Bounds on the magnetization curve of the spin-1 Heisenberg antiferromagnet on the Lieb lattice

Spins 1 sit on the infinite Lieb lattice (a square lattice with an extra site on every bond). Its 2D cell has three sites (A, B1, B2), and B1(0,1) is B1 shifted by (0,1) cells. Each cell's four bonds are equivalent, with J = 1: A–B1, A–B1(0,1), A–B2, A–B2(1,0).
H = Σ J Sᵢ·Sⱼ − h Σ Sᶻᵢ counts each bond once, with ħ = 1. Bound the ground-state energy per site e at every h ≥ 0, and the field h* at which all spins become polarized.

Decimal bounds and ranges are rounded outwards (lower ends down, upper ends up). Gaps and the trial energy's size come from the rounded bounds.

Let c be the mean of ⟨S·S⟩ over the bonds, and m that of ⟨Sᶻ⟩, which by site letter is m = (1/3)m(A) + (2/3)m(B). Then e = (4/3)c − hm. A piece with total spin T has Tᶻ ≤ T, so any rising line under its levels, plotted against T, is an operator inequality in Tᶻ. Averaged over the piece's symmetry copies, it holds for these means in any state. S₁, S₂, … are a piece's spins as listed, and a sum of spins shares its letter with its quantum number.

The bond A–B1 has levels −2, −1, 1 at T = 0, 1, 2, so c ≥ max[−2, m(A) + m(B) − 2, 2m(A) + 2m(B) − 3].
(a) On the four-arm star {A, B1, B2, B1(0,1), B2(1,0)}, K = S₂+S₃+S₄+S₅ and T = S₁+K give S₁·K = (1/2)T(T+1) − (1/2)K(K+1) − 1. Its lowest level for each T is −2, −3, −4, −5, −1, 4 at T = 0, 1, 2, 3, 4, 5, and Tᶻ averages to m(A) + 4m(B). So
  4c ≥ max[−5, 4m(A) + 16m(B) − 17, 5m(A) + 20m(B) − 21].

Minimizing e under these, with c ≤ 1, |m(A)| ≤ 1 and |m(B)| ≤ 1, gives a broken line:
h | optimal c | optimal m(A), m(B) | e ≥
0 to 4 | −5/4 | 0, 3/4 | −5/3 − (1/2)h
4 to 6 | −1 | 1/4, 3/4 | −4/3 − (7/12)h
6 to 20/3 | −1/4 | 1/2, 7/8 | −1/3 − (3/4)h
above 20/3 | 1 | 1, 1 | 4/3 − h
As e is concave in h, and its slope is at least −1, only the corners need proof, each by a positive combination of the inequalities:
  h = 0: e = (4/3)c ≥ −5/3
  h = 4: e = (8/9)(c − m(A) − m(B)) + (4/9)(c − m(A) − 4m(B)) ≥ −16/9 − 17/9 = −11/3
  h = 6: e = (2/3)(c − 2m(A) − 2m(B)) + (2/3)(c − m(A) − 4m(B)) ≥ −2 − 17/6 = −29/6
  h = 20/3: e = (20/27)(c − 2m(A) − 2m(B)) + (4/27)(4c − 5m(A) − 20m(B)) ≥ −20/9 − 28/9 = −16/3

Trial states give upper bounds. In the cone state the spins have azimuth 0° at A, 180° at B1, 180° at B2 in every cell, and one polar angle θ. So e ≤ −(4/3) sin²θ + (4/3) cos²θ − h cos θ, which is least at cos θ = (3/16)h, up to 1.
State 1 has A down and the rest up: c = −1 and m = 1/3, so e ≤ −4/3 − (1/3)h.
State 2 has all spins up: c = 1 and m = 1, so e ≤ 4/3 − h.

The pieces are added one at a time below. Gaps are relative to 1.333, the size of the trial energy at h = 0. The last column is what the inequalities allow once e is at most the trial energy, before that is rounded.
h | e ≥ from bonds | with (a) | e ≤ | gap | m over its saturated value
0 | −2.667 | −1.667 | −1.333 (state 1) | 25% | ≤ 0.59
1 | −3.000 | −2.167 | −1.666 (state 1) | 38% | ≤ 0.64
2 | −3.334 | −2.667 | −2.000 (state 1) | 50% | 0.16 to 0.71
3 | −3.667 | −3.167 | −2.333 (state 1) | 63% | 0.22 to 0.82
4 | −4.000 | −3.667 | −2.833 (cone) | 63% | 0.29 to 0.94
5 | −4.667 | −4.250 | −3.677 (cone) | 43% | 0.40 to 1.00
6 | −5.334 | −4.834 | −4.666 (state 2) | 13% | 0.50 to 1.00

Above h = 20/3 the lower bound equals the polarized state's energy, so h* ≤ 20/3. The cone is lower than that state up to h = 16/3. Small tilts εu, with u = 2, −1, −1 on A, B1, B2, do better. As Σ(uᵢ − uⱼ)² is 36, they change a cell's energy by ε²/2 times hΣSᵢuᵢ² − ΣJSᵢSⱼ(uᵢ − uⱼ)² = 6h − 36, which is negative for h < 6. So 6.000 ≤ h* ≤ 6.667.